Choosing moments to bound the energy of a seven-site cluster with 10 bonds in the attractive Hubbard model

The seven sites have one orbital each, and the 10 bonds are 1–2–3–4–5–6, 1–4, 1–6, 2–4, 2–5 and 3–7. The Hamiltonian is H = −t Σ hᵢⱼ + U Σ nᵢ↑nᵢ↓, where hᵢⱼ = Σσ (c†ᵢσ cⱼσ + h.c.) hops along a bond. Here t = −1 and U = −2, so energies are in units of |t|.

E₀ is the lowest energy of this finite lattice model with seven electrons. Which of 11 families of constraints raise a lower bound on it most?

Bounds are rounded outwards (lower ones down, upper ones up). Unless stated otherwise, gaps and percentages come from the printed numbers.

The one-electron levels are −2.444, −1.127, −1, 0, 0.195, 1.153 and 3.223, so seven free electrons leave an open shell, with one in the orbital at 0, at a total of −9.14. With the interaction, the best determinant found gives E₀ ≤ −12.7430, and a Lanczos vector of spin 1/2 over 1225 determinants gives E₀ ≤ −13.0456. Their difference, 0.3026, serves as the correlation energy.

A ground state chosen with total Sᶻ = ½ makes the matrix ⟨A†B⟩ positive semidefinite for A, B in any list of operators, and has ⟨A†(Σnᵢ − 7)⟩ = ⟨A†(Sᶻ − ½)⟩ = 0, so the least ⟨H⟩ under these conditions is a lower bound. The first list has 1, cᵢσ, nᵢ, nᵢ↑nᵢ↓, cᵢ↑cᵢ↓, the spins Sᵢ and their adjoints. Averaging over the four permutations of the sites that preserve H leaves 165 unknown moments, and the bound is −15.1427, which up to rounding is the free value plus U for three pairs. No state has the optimal moments found. They make site 3 empty, single and double with probabilities p₀ = 0.470, p₁ = 0.000 and p₂ = 0.530, for which Cauchy–Schwarz limits √(⟨h₂₃⟩² + ⟨h₃₄⟩² + ⟨h₃₇⟩²) to √(8p₁)(√p₀ + √p₂) = 0.00, yet they have √(0.739² + 0.739² + 1.624²) = 1.93.

At site 1 the equations of motion are
  [c₁↑, H] = c₂↑ + c₄↑ + c₆↑ − 2n₁↓c₁↑,
  [n₁↓c₁↑, H] = −2n₁↓c₁↑ + (n₁↓c₂↑ − S⁻₁c₂↓ + c†₂↓c₁↑c₁↓) + (n₁↓c₄↑ − S⁻₁c₄↓ + c†₄↓c₁↑c₁↓) + (n₁↓c₆↑ − S⁻₁c₆↓ + c†₆↓c₁↑c₁↓).
They suggest some of these 11 candidates, each taken together with adjoints, spin-rotated images and i ↔ j:
- Hubbard operators: nᵢ↓cᵢ↑ on the 7 sites
- bond hops: c†ᵢσ cⱼσ′ on the 10 bonds
- spin-dressed electrons: Sᶻᵢcⱼ↑ + S⁻ᵢcⱼ↓ on the 10 bonds
- charge-dressed electrons: nᵢcⱼ↑ on the 10 bonds
- pair-dressed holes: c†ⱼ↓cᵢ↑cᵢ↓ on the 10 bonds
- spin twists: Sᵢ×Sⱼ on the 10 bonds
- assisted hops: Σσ (nᵢ,−σ − ½)c†ᵢσ cⱼσ on the 10 bonds
- distant spin dressings: Sᶻᵢcₖ↑ + S⁻ᵢcₖ↓ on the 7 pairs i, k two bonds apart
- distant charge dressings: nᵢcₖ↑ on the 7 pairs i, k two bonds apart
- two-site density matrices: ρ ⪰ 0 on the 10 bonds
- three-site density matrices: ρ ⪰ 0 on the 16 connected triples

Each round tries every candidate left. The table gives the share of the remaining gap that it closes, and the best is kept. A row ends when its family is kept. We stop after six rounds. Figures for sets whose bounds aren't printed use unrounded values.

candidate | round 1 | round 2 | round 3 | round 4 | round 5 | round 6
Hubbard operators | 77%
bond hops | 64% | 13% | 11% | 7% | 3% | 5%
spin-dressed electrons | 46% | 17% | 26% | 22% | 18% | 22%
charge-dressed electrons | 0% | 32% | 23% | 28%
pair-dressed holes | 0% | 25% | 28%
spin twists | 0% | 0% | 1% | 0.1% | 0.2% | 0.1%
assisted hops | 41% | 0.2% | 1% | 0.2% | 0% | <0.1%
distant spin dressings | 3% | 26% | 14% | 14% | 15% | 19%
distant charge dressings | <0.1% | 26% | 17% | 18% | 30%
two-site density matrices | 48% | 17% | 0% | 0% | 0% | 0%
three-site density matrices | 63% | 43%

round | added | moments | largest block | seconds for the kept set | E₀ ≥ | gap/correlation energy
1 | Hubbard operators | 233 | 14 | 0.1 | −13.5196 | 157%
2 | three-site density matrices | 1112 | 14 | 1.5 | −13.3140 | 89%
3 | pair-dressed holes | 1222 | 19 | 2.1 | −13.2390 | 64%
4 | charge-dressed electrons | 1426 | 28 | 2.8 | −13.1856 | 46%
5 | distant charge dressings | 1705 | 34 | 4.9 | −13.1435 | 32%
6 | spin-dressed electrons | 2105 | 43 | 7.7 | −13.1221 | 25%

The charge-dressed electrons work together with the Hubbard operators: they raise the bound by under 0.001 in round 1, but by 0.154 in round 2. Once the Hubbard operators are in, the gain from bond hops falls from 1.346 to 0.061. Leaving one family out of the final set multiplies its gap by 3.2 (Hubbard operators), 1.42 (three-site density matrices), 1.51 (pair-dressed holes), 1.58 (charge-dressed electrons), 1.49 (distant charge dressings) and 1.28 (spin-dressed electrons).

Here are some uncertified moments of the optima found, beside the symmetry-averaged trial state's. Spin correlations are left out where the energy needn't fix them yet.

moment | round 1 | round 2 | round 6 | trial state
⟨n₁⟩ | 0.925 | 0.805 | 0.763 | 0.477
⟨n₂⟩ | 1.315 | 1.367 | 1.379 | 1.429
⟨n₃⟩ | 1.016 | 1.052 | 1.063 | 1.034
⟨n₆⟩ | 0.727 | 0.805 | 0.839 | 1.094
⟨n₇⟩ | 0.775 | 0.798 | 0.814 | 1.061
⟨n₁↑n₁↓⟩ | 0.335 | 0.205 | 0.188 | 0.091
⟨n₂↑n₂↓⟩ | 0.512 | 0.523 | 0.513 | 0.535
⟨n₃↑n₃↓⟩ | 0.327 | 0.343 | 0.343 | 0.316
⟨n₆↑n₆↓⟩ | 0.203 | 0.262 | 0.255 | 0.331
⟨n₇↑n₇↓⟩ | 0.268 | 0.284 | 0.259 | 0.336
⟨h₁₂⟩ | −0.643 | −0.661 | −0.645 | −0.634
⟨h₁₆⟩ | −0.976 | −0.931 | −0.953 | −0.969
⟨h₂₃⟩ | −0.737 | −0.785 | −0.786 | −0.785
⟨h₂₄⟩ | −1.153 | −1.178 | −1.189 | −1.115
⟨h₃₇⟩ | −1.383 | −1.369 | −1.358 | −1.416
⟨S₁·S₂⟩ | – | −0.029 | −0.031 | −0.033
⟨S₁·S₆⟩ | – | −0.056 | −0.060 | −0.067
⟨S₂·S₃⟩ | – | −0.055 | −0.047 | −0.045
⟨S₂·S₄⟩ | – | −0.093 | −0.106 | −0.091

The mean occupations per one-electron orbital, each rounded on its own, are:

level | round 1 | round 2 | round 6 | trial state
−2.444 | 1.976 | 1.957 | 1.963 | 1.961
−1.127 | 1.778 | 1.852 | 1.864 | 1.922
−1.000 | 1.892 | 1.956 | 1.973 | 1.987
0.000 | 0.818 | 0.613 | 0.524 | 0.027
0.195 | 0.478 | 0.568 | 0.590 | 1.003
1.153 | 0.042 | 0.039 | 0.059 | 0.072
3.223 | 0.015 | 0.015 | 0.026 | 0.028

With the multipliers checked in interval arithmetic, the families kept give −13.1221 ≤ E₀ ≤ −13.0456. For other values of U, here is the bracket with the first list and Hubbard operators, and the share of it that one more family closes.

U | −8 | 1 | 2 | 4 | 8 | 16
E₀ ≤ | −28.567 | −7.528 | −6.160 | −4.190 | −2.589 | −1.417
E₀ ≥ | −29.878 | −7.643 | −6.590 | −5.228 | −3.618 | −2.146
bond hops | 4% | 19% | 22% | 16% | 13% | 10%
spin-dressed electrons | 14% | 68% | 75% | 67% | 76% | 81%
charge-dressed electrons | 37% | 42% | 28% | 16% | 16% | 13%
pair-dressed holes | 25% | 25% | 15% | 9% | 7% | 5%
spin twists | 0% | 0% | 0% | 0% | 0% | 0%
assisted hops | 9% | 0% | 3% | 9% | 15% | 21%
distant spin dressings | 13% | 48% | 34% | 23% | 19% | 12%
distant charge dressings | 19% | 20% | 11% | 5% | 3% | 1%
two-site density matrices | 21% | 13% | 11% | 12% | 16% | 17%
three-site density matrices | 56% | 44% | 51% | 43% | 51% | 57%